Pair creation of bosons on a triangle with three tails

The a are boson annihilation operators. Enclose the lowest eigenvalue E₀ of
  (a) H = 9a₁†a₁ + 9a₂†a₂ + 9a₃†a₃ + 8a₄†a₄ + 8a₅†a₅ + 8a₆†a₆ + (3a₁a₂ + 3a₁a₃ + 2a₁a₄ + 3a₂a₃ + 2a₂a₅ + 2a₃a₆ + h.c.)
  (b) H = 8a₁†a₁ + 8a₂†a₂ + 8a₃†a₃ + 7a₄†a₄ + 7a₅†a₅ + 7a₆†a₆ + (2a₁a₂ + 2a₁a₃ + a₁a₄ + 2a₂a₃ + a₂a₅ + a₃a₆ + h.c.)
  (c) H = 7a₁†a₁ + 7a₂†a₂ + 7a₃†a₃ + 7a₄†a₄ + 7a₅†a₅ + 7a₆†a₆ − (2a₁a₂ + 2a₁a₃ + 2a₁a₄ + 2a₂a₃ + 2a₂a₅ + 2a₃a₆ + h.c.)

Bounds are rounded outwards (lower ones down, upper ones up). Percentages come from the rounded numbers as printed.

(a) Write |A|² for A†A, and share each pair term between the squares of its two sites:
  |14a₁ + 3a₂† + 3a₃† + 2a₄†|² = 22 + 196a₁†a₁ + 9a₂†a₂ + 9a₃†a₃ + 4a₄†a₄ + (42a₁a₂ + 42a₁a₃ + 28a₁a₄ + 9a₃†a₂ + 6a₄†a₂ + 6a₄†a₃ + h.c.)
  |3a₁† + 14a₂ + 3a₃† + 2a₅†|² = 22 + 9a₁†a₁ + 196a₂†a₂ + 9a₃†a₃ + 4a₅†a₅ + (42a₁a₂ + 9a₃†a₁ + 6a₅†a₁ + 42a₂a₃ + 28a₂a₅ + 6a₅†a₃ + h.c.)
  |3a₁† + 3a₂† + 14a₃ + 2a₆†|² = 22 + 9a₁†a₁ + 9a₂†a₂ + 196a₃†a₃ + 4a₆†a₆ + (9a₂†a₁ + 42a₁a₃ + 6a₆†a₁ + 42a₂a₃ + 6a₆†a₂ + 28a₃a₆ + h.c.)
  |a₁† + 7a₄|² = 1 + a₁†a₁ + 49a₄†a₄ + (7a₁a₄ + h.c.)
  |a₂† + 7a₅|² = 1 + a₂†a₂ + 49a₅†a₅ + (7a₂a₅ + h.c.)
  |a₃† + 7a₆|² = 1 + a₃†a₃ + 49a₆†a₆ + (7a₃a₆ + h.c.)
Subtracting these from H with weights 1/28, 1/28, 1/28, 1/7, 1/7, 1/7 leaves R, where
  28R = −78 + 34a₁†a₁ + 34a₂†a₂ + 34a₃†a₃ + 24a₄†a₄ + 24a₅†a₅ + 24a₆†a₆ − (9a₂†a₁ + 9a₃†a₁ + 6a₅†a₁ + 6a₆†a₁ + 9a₃†a₂ + 6a₄†a₂ + 6a₆†a₂ + 6a₄†a₃ + 6a₅†a₃ + h.c.).
Its quadratic part is diagonally dominant, hence nonnegative, so E₀ ≥ −39/14 ≥ −2.7858.

For an upper bound, take (12 − 2a₁†a₂† − 2a₁†a₃† − a₁†a₄† − 2a₂†a₃† − a₂†a₅† − a₃†a₆†)|0⟩. With amplitudes v₀ and vᵢⱼ, pair couplings g and frequencies ω, the energy is 2v₀Σ gᵢⱼvᵢⱼ + Σ (ωᵢ + ωⱼ)vᵢⱼ² over the squared norm. So ⟨H⟩ = [24·(−24) + 18·4 + 18·4 + 17 + 18·4 + 17 + 17]/159 = −103/53 ≤ −1.9433.

Hence −2.7858 ≤ E₀ ≤ −1.9433, a gap of 43% of the trial energy's depth below the vacuum (at 0). Numerically (uncertified) E₀ ≈ −2.4998, so the upper bound has 66% of the slack.

(b) Take
  |14a₁ + 2a₂† + 2a₃† + a₄†|² = 9 + 196a₁†a₁ + 4a₂†a₂ + 4a₃†a₃ + a₄†a₄ + (28a₁a₂ + 28a₁a₃ + 14a₁a₄ + 4a₃†a₂ + 2a₄†a₂ + 2a₄†a₃ + h.c.)
  |2a₁† + 14a₂ + 2a₃† + a₅†|² = 9 + 4a₁†a₁ + 196a₂†a₂ + 4a₃†a₃ + a₅†a₅ + (28a₁a₂ + 4a₃†a₁ + 2a₅†a₁ + 28a₂a₃ + 14a₂a₅ + 2a₅†a₃ + h.c.)
  |2a₁† + 2a₂† + 14a₃ + a₆†|² = 9 + 4a₁†a₁ + 4a₂†a₂ + 196a₃†a₃ + a₆†a₆ + (4a₂†a₁ + 28a₁a₃ + 2a₆†a₁ + 28a₂a₃ + 2a₆†a₂ + 14a₃a₆ + h.c.)
  |a₁† + 12a₄|² = 1 + a₁†a₁ + 144a₄†a₄ + (12a₁a₄ + h.c.)
  |a₂† + 12a₅|² = 1 + a₂†a₂ + 144a₅†a₅ + (12a₂a₅ + h.c.)
  |a₃† + 12a₆|² = 1 + a₃†a₃ + 144a₆†a₆ + (12a₃a₆ + h.c.)
Subtracting these from H with weights 1/28, 1/28, 1/28, 1/24, 1/24, 1/24 leaves R, where
  168R = −183 + 113a₁†a₁ + 113a₂†a₂ + 113a₃†a₃ + 162a₄†a₄ + 162a₅†a₅ + 162a₆†a₆ − (24a₂†a₁ + 24a₃†a₁ + 12a₅†a₁ + 12a₆†a₁ + 24a₃†a₂ + 12a₄†a₂ + 12a₆†a₂ + 12a₄†a₃ + 12a₅†a₃ + h.c.).
Its quadratic part is diagonally dominant, hence nonnegative, so E₀ ≥ −61/56 ≥ −1.0893.

For an upper bound, take (16 − 2a₁†a₂† − 2a₁†a₃† − a₁†a₄† − 2a₂†a₃† − a₂†a₅† − a₃†a₆†)|0⟩. So ⟨H⟩ = [32·(−15) + 16·4 + 16·4 + 15 + 16·4 + 15 + 15]/271 = −243/271 ≤ −0.8966.

Hence −1.0893 ≤ E₀ ≤ −0.8966, a gap of 21% of the trial energy's depth below the vacuum (at 0). Numerically E₀ ≈ −1.0064, so the upper bound has 57% of the slack.

(c) Take
  |6a₁ − a₂† − a₃† − a₄†|² = 3 + 36a₁†a₁ + a₂†a₂ + a₃†a₃ + a₄†a₄ − (6a₁a₂ + 6a₁a₃ + 6a₁a₄ − a₃†a₂ − a₄†a₂ − a₄†a₃ + h.c.)
  |−a₁† + 6a₂ − a₃† − a₅†|² = 3 + a₁†a₁ + 36a₂†a₂ + a₃†a₃ + a₅†a₅ − (6a₁a₂ − a₃†a₁ − a₅†a₁ + 6a₂a₃ + 6a₂a₅ − a₅†a₃ + h.c.)
  |−a₁† − a₂† + 6a₃ − a₆†|² = 3 + a₁†a₁ + a₂†a₂ + 36a₃†a₃ + a₆†a₆ + (a₂†a₁ − 6a₁a₃ + a₆†a₁ − 6a₂a₃ + a₆†a₂ − 6a₃a₆ + h.c.)
  |−a₁† + 6a₄|² = 1 + a₁†a₁ + 36a₄†a₄ − (6a₁a₄ + h.c.)
  |−a₂† + 6a₅|² = 1 + a₂†a₂ + 36a₅†a₅ − (6a₂a₅ + h.c.)
  |−a₃† + 6a₆|² = 1 + a₃†a₃ + 36a₆†a₆ − (6a₃a₆ + h.c.)
Subtracting these from H with weights 1/6, 1/6, 1/6, 1/6, 1/6, 1/6 leaves R, where
  6R = −12 + 3a₁†a₁ + 3a₂†a₂ + 3a₃†a₃ + 5a₄†a₄ + 5a₅†a₅ + 5a₆†a₆ − (a₂†a₁ + a₃†a₁ + a₅†a₁ + a₆†a₁ + a₃†a₂ + a₄†a₂ + a₆†a₂ + a₄†a₃ + a₅†a₃ + h.c.).
The quadratic part of 6R is (1/5)|−a₂ − a₃ + 5a₄|² + (1/5)|−a₁ − a₃ + 5a₅|² + (1/5)|−a₁ − a₂ + 5a₆|² + (1/65)|13a₁ − 6a₂ − 6a₃|² + (19/455)|7a₂ − 6a₃|² + (19/35)|a₃|², so E₀ ≥ −2.

For an upper bound, take (8 + a₁†a₂† + a₁†a₃† + a₁†a₄† + a₂†a₃† + a₂†a₅† + a₃†a₆†)|0⟩. So ⟨H⟩ = [16·(−12) + 14 + 14 + 14 + 14 + 14 + 14]/70 = −54/35 ≤ −1.5428.

Hence −2 ≤ E₀ ≤ −1.5428, a gap of 30% of the trial energy's depth below the vacuum (at 0). Numerically E₀ ≈ −1.8934, so the upper bound has 77% of the slack.